Borromean windows of AAABC and its parts, in soft-core wells

Particles move in the three-dimensional continuum at zero total momentum, with H = Σkᵢpᵢ² + gΣxᵢⱼ v(rᵢⱼ), p = −i∇ and v(r) = 2 exp(−(r/0.5)²) − exp(−r²). Here k = ħ²/2m is 1/2 for A, 1 for B and 1/2 for C, and x is 0.67 for AA, 1 for AB, 0.57 for AC and 0.5 for BC. Like particles are bosons. For AAA, AAB, AAC, ABC, AAAB, AAAC, AABC and AAABC, numbered as written, bound the critical g above which H has negative spectrum. Which can be bound while none of their parts is?

Bounds are rounded outwards (lower ones down, upper ones up), which can only narrow a proved window. The table's ratios come from the printed bounds, and are also rounded outwards.

Counting nodes at zero energy shows that p² + gv first binds at g₀ ∈ [4.1876, 4.1877]. So a pair binds at g₀(kᵢ + kⱼ)/x, which is in [6.250, 6.251] for AA, [6.281, 6.282] for AB, [7.346, 7.347] for AC and [12.562, 12.564] for BC.
If the kinetic energy T is at least Σaᵢⱼpᵢⱼ², with each pᵢⱼ conjugate to rᵢⱼ, then H ≥ 0 for g ≤ g₀ min(a/x). The naive shares (kᵢ + kⱼ)/(number of bodies − 1) drop each pair's overall motion, and Hall and Post's (kᵢ + kⱼ)(mᵢ + mⱼ)/Σm do not. Better still, take a simplex with squared edges Dᵢⱼ, put (Dⱼₗ − Dᵢₗ)/2Dᵢⱼ of each spectator's pₗ into pᵢⱼ, match T whenever pᵢ = −pⱼ and the rest vanish, and tune D until a is nearly proportional to x. Shares and their equations are exact rationals, used unrounded, and decimals of a/x are rounded down. In the other direction, a trial state has negative energy above g = ⟨T⟩/⟨−Σxv⟩.

AAA. For AA, the naive a/x = 0.7462 gives 3.124, and Hall and Post's 0.9950 gives 4.166.

AAB. For AA and AB, the naive a/x = (0.7462, 3/4) gives 3.124, and Hall and Post's (1.194, 9/10) gives 3.768. Edges D₁₂ = 14 and D₁₃ = 17 give p₁₂ = (p₁ − p₂)/2 and p₁₃ = (p₁ − p₃)/2 + (3/34)p₂. Matching needs
a₁₂ + (98/289) a₁₃ = 1
(1/4) a₁₂ + (389/289) a₁₃ = 3/2
so T = (484/729) p₁₂² + (1445/1458) (p₁₃² + p₂₃²). Now a/x ≥ (0.9909, 0.9910), and nothing binds up to 4.149.

AAC. For AA and AC, the naive a/x = (0.7462, 0.8771) gives 3.124, and Hall and Post's (0.9950, 1.169) gives 4.166. Edges D₁₂ = 10 and D₁₃ = 11 give p₁₂ = (p₁ − p₂)/2 and p₁₃ = (p₁ − p₃)/2 + (1/22)p₂. Matching needs
a₁₂ + (50/121) a₁₃ = 1
(1/4) a₁₂ + (157/121) a₁₃ = 1
so T = (214/289) p₁₂² + (363/578) (p₁₃² + p₂₃²). Now a/x ≥ (1.105, 1.101), and nothing binds up to 4.610.

ABC. For AB, AC and BC, the naive a/x = (3/4, 0.8771, 3/2) gives 3.140, and Hall and Post's (9/10, 1.403, 9/5) gives 3.768. Edges D₁₂ = 50, D₁₃ = 48 and D₂₃ = 65 give p₁₂ = (p₁ − p₂)/2 + (17/100)p₃, p₁₃ = (p₁ − p₃)/2 + (5/32)p₂ and p₂₃ = (p₂ − p₃)/2 − (1/65)p₁. Matching needs
a₁₂ + 0.1182 a₁₃ + 0.2656 a₂₃ ≈ 1.5
0.1089 a₁₂ + a₁₃ + 0.2349 a₂₃ ≈ 1
0.4489 a₁₂ + 0.4307 a₁₃ + a₂₃ ≈ 1.5
so T ≈ 1.248 p₁₂² + 0.7158 p₁₃² + 0.6317 p₂₃². Now a/x ≥ (1.247, 1.255, 1.263), and nothing binds up to 5.221.

AAAB. For AA and AB, the naive a/x = (0.4975, 1/2) gives 2.083, and Hall and Post's (0.8528, 9/14) gives 2.692. Edges D₁₂ = 19 and D₁₄ = 23 give p₁₂ = (p₁ − p₂)/2 and p₁₄ = (p₁ − p₄)/2 + (2/23)(p₂ + p₃). Matching needs
(3/2) a₁₂ + 0.3412 a₁₄ ≈ 1
(1/2) a₁₂ + 1.6890 a₁₄ ≈ 1.5
so T = 0.4982 (p₁₂² + p₁₃² + p₂₃²) + 0.7406 (p₁₄² + p₂₄² + p₃₄²). Now a/x ≥ (0.7435, 0.7406), and nothing binds up to 3.101.

AAAC. For AA and AC, the naive a/x = (0.4975, 0.5847) gives 2.083, and Hall and Post's (0.7462, 0.8771) gives 3.124. Edges D₁₂ = 21 and D₁₄ = 23 give p₁₂ = (p₁ − p₂)/2 and p₁₄ = (p₁ − p₄)/2 + (1/23)(p₂ + p₃). Matching needs
(3/2) a₁₂ + (441/1058) a₁₄ = 1
(1/2) a₁₂ + (1683/1058) a₁₄ = 1
so T = (69/128) (p₁₂² + p₁₃² + p₂₃²) + (529/1152) (p₁₄² + p₂₄² + p₃₄²). Now a/x ≥ (0.8045, 0.8056), and nothing binds up to 3.368.

AABC. For AA, AB, AC and BC, the naive a/x = (0.4975, 1/2, 0.5847, 1) gives 2.083, and Hall and Post's (0.8528, 9/14, 1.002, 9/7) gives 2.692. Edges D₁₂ = 36, D₁₃ = 46, D₁₄ = 43 and D₃₄ = 56 give p₁₂ = (p₁ − p₂)/2, p₁₃ = (p₁ − p₃)/2 + (5/46)p₂ + (13/92)p₄, p₁₄ = (p₁ − p₄)/2 + (7/86)p₂ + (5/43)p₃ and p₃₄ = (p₃ − p₄)/2 − (3/112)(p₁ + p₂). Matching needs
a₁₂ + 0.3062 a₁₃ + 0.3505 a₁₄ ≈ 1
(1/4) a₁₂ + 1.3705 a₁₃ + 0.1485 a₁₄ + 0.2775 a₃₄ ≈ 1.5
(1/4) a₁₂ + 0.1297 a₁₃ + 1.3380 a₁₄ + 0.2239 a₃₄ ≈ 1
0.8225 a₁₃ + 0.7596 a₁₄ + a₃₄ ≈ 1.5
so T ≈ 0.5689 p₁₂² + 0.8508 (p₁₃² + p₂₃²) + 0.4865 (p₁₄² + p₂₄²) + 0.4306 p₃₄². Now a/x ≥ (0.8491, 0.8508, 0.8535, 0.8612), and nothing binds up to 3.555.

AAABC. For AA, AB, AC and BC, the naive a/x = (0.3731, 3/8, 0.4385, 3/4) gives 1.562, and Hall and Post's (0.6633, 1/2, 0.7797, 1) gives 2.093. Edges D₁₂ = 65, D₁₄ = 82, D₁₅ = 76 and D₄₅ = 97 give p₁₂ = (p₁ − p₂)/2, p₁₄ = (p₁ − p₄)/2 + (17/164)(p₂ + p₃) + (21/164)p₅, p₁₅ = (p₁ − p₅)/2 + (11/152)(p₂ + p₃) + (15/152)p₄ and p₄₅ = (p₄ − p₅)/2 − (3/97)(p₁ + p₂ + p₃). Matching needs
(3/2) a₁₂ + 0.3142 a₁₄ + 0.3657 a₁₅ ≈ 1
(1/2) a₁₂ + 1.7288 a₁₄ + 0.1624 a₁₅ + 0.2819 a₄₅ ≈ 1.5
(1/2) a₁₂ + 0.1395 a₁₄ + 1.6552 a₁₅ + 0.2200 a₄₅ ≈ 1
1.1833 a₁₄ + 1.0753 a₁₅ + a₄₅ ≈ 1.5
so T ≈ 0.4391 (p₁₂² + p₁₃² + p₂₃²) + 0.6523 (p₁₄² + p₂₄² + p₃₄²) + 0.3731 (p₁₅² + p₂₅² + p₃₅²) + 0.3270 p₄₅². Now a/x ≥ (0.6553, 0.6522, 0.6544, 0.6539), and nothing binds up to 2.731.

Sums of correlated Gaussians (their number and time in brackets) give upper bounds. The last column is the critical g relative to the g at which one of the cluster's pairs first binds, so it is at most 1.
cluster | critical g ≥ | ≤, small basis | ≤, large basis | ratio
AAA | 4.166 | 4.985 (8, 0.2 s) | 4.966 (32, 2.7 s) | [0.666, 0.795]
AAB | 4.149 | 5.011 (8, 0.1 s) | 4.951 (32, 1.1 s) | [0.663, 0.793]
AAC | 4.610 | 5.582 (8, 0.1 s) | 5.498 (32, 1.1 s) | [0.737, 0.880]
ABC | 5.221 | 6.276 (8, 0.1 s) | 6.131 (32, 0.4 s) | [0.831, 0.977]
AAAB | 3.101 | 3.981 (6, 0.2 s) | 3.929 (28, 2.6 s) | [0.496, 0.629]
AAAC | 3.368 | 4.316 (6, 0.3 s) | 4.258 (28, 3.0 s) | [0.538, 0.682]
AABC | 3.555 | 4.559 (10, 0.2 s) | 4.485 (48, 3.8 s) | [0.568, 0.718]
AAABC | 2.731 | 3.620 (6, 0.4 s) | 3.559 (28, 8.5 s) | [0.436, 0.570]
AAA is bound with no bound part for 4.966 < g ≤ 6.250. AAB is bound with no bound part for 4.951 < g ≤ 6.250. AAC is bound with no bound part for 5.498 < g ≤ 6.250. ABC is bound with no bound part for 6.131 < g ≤ 6.281. AAAB is bound with no bound part for 3.929 < g ≤ 4.149. AAAC has negative spectrum before any pair does, but AAA is only excluded up to 4.166, so which of them binds first is undecided. AABC has negative spectrum before any pair does, but AAB is only excluded up to 4.149, so which of them binds first is undecided. AAABC has negative spectrum before any pair does, but AAAB is only excluded up to 3.101, so which of them binds first is undecided.